Bose–Hubbard model on the stacked kagome lattice at fixed chemical potential: moment bootstrap

Each site of the infinite stacked kagome lattice (kagome layers directly above one another) holds any number of bosons, n = b†b. A site has 4 in-plane bonds and 2 interlayer bonds.
H = −Σ_in-plane (b_i†b_j + h.c.) − ¼ Σ_interlayer (b_i†b_j + h.c.) + 15 Σ n_i(n_i − 1) − 12 Σ n_i.
Bound e, the lowest energy per site over all particle numbers.

Bounds and proved ranges are rounded outwards (lower ends down, upper ends up). Gaps come from the rounded bounds.

For a first lower bound, dropping (b_i − b_j)†(b_i − b_j) ≥ 0 from every bond leaves 15n(n − 1) − (33/2)n on each site. For n = 0, 1, 2, … this convex function starts 0, −33/2, −3, 81/2, so e ≥ −33/2.

Trial states give the upper bounds −12 from mean-field theory, which has n = 1; −12.146 from a product of clusters of 3 sites. A pair gas starts from n = 1 everywhere, with energy −12. Exciting a bond to the normalized first-order correction to its two sites costs Δ = 30, with matrix element τ = 2 and 1/2 on in-plane and interlayer bonds. Let ψ be the square root of a distribution that excites disjoint bonds with weight y² each, y = 0.065 and 0.016. As ψ ≥ 0 and no off-diagonal element of H is positive, other hops can be dropped, and a bond that is excited with probability w adds at most w(Δ − 2τ/y). The monomer–dimer recursion gives w ≥ 0.004100 and 0.0002474. With 2 and 1 bonds per site that adds at most −0.266, so e ≤ −12.266.

The bootstrap works with the moments of a large periodic lattice's ground state, which stays a ground state when averaged over the space group, complex conjugation and the global phase. Let 1 be a neighbour of site 0 across an in-plane bond and 2 be a neighbour across an interlayer bond, and average over the choices. Then
e = −12⟨n⟩ + 15⟨b†²b²⟩ − 4⟨b₀†b₁⟩ − ½⟨b₀†b₂⟩.
Minimizing this under constraints that the ground state obeys gives a lower bound. For any operators O, the matrix ⟨O†O′⟩ is positive (positivity), and ⟨[H, O]⟩ = 0 (stationarity). As no O can lower the energy, the matrix G(O, O′) = ½⟨O†[H, O′] + O′†[H, O]⟩ is positive too (stability). For example,
G(b, b) = 12⟨n⟩ − 30⟨b†²b²⟩ + 4⟨b₀†b₁⟩ + ½⟨b₀†b₂⟩
G(b†, b†) = −12 + 48⟨n⟩ + 30⟨b†²b²⟩ − 4⟨b₀†b₁⟩ − ½⟨b₀†b₂⟩
G(n, n) = 4⟨b₀†b₁⟩ + ½⟨b₀†b₂⟩
G(b², b²) = −6⟨b†²b²⟩ − 60⟨b†³b³⟩ + 8⟨b₀†²b₀b₁⟩ + ⟨b₀†²b₀b₂⟩
G(b†b², b†b²) = −18⟨b†²b²⟩ − 78⟨b†³b³⟩ − 30⟨b†⁴b⁴⟩ + 8⟨b₀†²b₀b₁⟩ + ⟨b₀†²b₀b₂⟩ + 4⟨b₀†³b₀²b₁⟩ + ½⟨b₀†³b₀²b₂⟩
G(b†², b†²) = 12 + 384⟨n⟩ + 366⟨b†²b²⟩ + 60⟨b†³b³⟩ − 16⟨b₀†b₁⟩ − 2⟨b₀†b₂⟩ − 8⟨b₀†²b₀b₁⟩ − ⟨b₀†²b₀b₂⟩
G(b, b†b²) = −18⟨b†²b²⟩ − 30⟨b†³b³⟩ + 4⟨b₀†²b₀b₁⟩ + ½⟨b₀†²b₀b₂⟩

The first rung is positivity for the operators 1, b₀², b₀³, and b, b† and n on site 0 and its 6 neighbours. Later rungs add stationarity and stability, which grow with the moments in use, and these groups of operators with their adjoints (not counting any that the first rung has):
hops (12 operators): b_i†b_j, n_j on bonds at site 0
far (36 operators): b within two steps
cubics (62 operators): b_i, n_i b_i, n_i b_j, b_i†b_j² on the hops' bonds
pairs (25 operators): b_i², b_i b_j there
quartics (37 operators): b_i†²b_i², b_i†²b_i b_j, n_i n_j there
integers: ⟨O†(n₀ − m)(n₀ − m − 1)O′⟩ is positive, for m = 0…3 and O of degree 2 or less
Each dual certificate is checked in interval arithmetic. Its residual is controlled by a priori bounds ⟨b†ᵏbᵏ⟩ ≤ 1.6, 0.86, 0.22, 0.097, … for k = 1, 2, …, which follow from G(bᵏ, bᵏ) ≥ 0.

Each row keeps the earlier constraints. Where there was a choice, the first column shows the gap that each candidate would leave, and the best was taken. Gaps to −12.266 are relative to the size of the best trial state's retained hopping energy, which is 0.520.
gap if added | added | moments | largest matrix | e ≥ | gap | seconds (other candidates excluded)
– | first rung | 15 | 8 | −16.538 | 822% | 0.04
– | stationarity and stability | 28 | 8 | −16.538 | 822% | 0.03
hops 100%, far 822%, cubics 77%, pairs 821%, quartics 628%, integers 814% | cubics | 131 | 38 | −12.665 | 77% | 0.1
hops 45%, far 67%, pairs 73%, quartics 45%, integers 37% | integers | 215 | 38 | −12.458 | 37% | 0.3
hops 34%, far 20%, pairs 37%, quartics 37% | far | 347 | 56 | −12.371 | 20% | 0.8
hops 19%, pairs 20%, quartics 20% | hops | 411 | 56 | −12.367 | 19% | 2
pairs 19%*, quartics 16% | quartics | 1500 | 57 | −12.349 | 16% | 12
– | pairs | 1500 | 57 | −12.348 | 16% | 16
The last rung has 132 stationarity equations. Its gap is 81% without stability, 35% without cubics, 30% without far, 19%* without quartics, 18% without hops, 17% without integers and still 16% without stationarity or without pairs. An asterisk means that the solver stalled short of the optimum, and the entry is the best that was certified with those constraints or some of them.

Some optimal moments of the first and last rungs follow. They are uncertified, and quantities at an optimum use their unrounded values. Extremizing a moment on the last rung, with the energy held below the best trial state's, proves a range for it. A dash marks a first-rung moment that isn't in e, or a range that wasn't calculated.
moment | first rung | last rung | proved range
⟨n⟩ | 1.050 | 0.999 | 0.981 to 1.007
⟨b†²b²⟩ | 0.053 | 0.032 | 0.016 to 0.042
⟨b₀†b₁⟩ | 1.05 | 0.20 | 0.12 to 0.24
⟨b₀†b₂⟩ | 1.050 | 0.090 | –
⟨n₀n₁⟩ | – | 0.991 | –
⟨b†³b³⟩ | – | 0.0003 | –
At the last optimum, G(b, b†b²)² ≤ G(b, b) G(b†b², b†b²) reads 0.148² ≤ 11.9 × 0.286. The bounds leave open whether the density is exactly 1. In all, −12.348 ≤ e ≤ −12.266. Fitted to the last rung's moments, the operator A ≈ b₀ + 17.3n₀b₀ − 1.61 Σ_in-plane b_j + 0.13 Σ_interlayer b_j + 0.45n₀ Σ_in-plane b_j − 0.41n₀ Σ_interlayer b_j − 0.78 Σ_in-plane n_j b_j − 0.69 Σ_interlayer n_j b_j has ⟨A†A⟩ = 0.049 before rounding, against 1.0 for its first term alone, so its square is a nearly tight constraint.

With stationarity, stability, cubics, integers and far added, at other chemical potentials:
coefficient of Σ n | e ≥ | trial state's e | ⟨n⟩
3 | −0.264 | −0.169 | 0.12 to 0.37
−9/2 | −4.99 | −4.76 | 0.76 to 1.01
−39/2 | −19.97 | −19.76 | 0.99 to 1.17
−27 | −29.67 | −28.65 | 1.17 to 1.70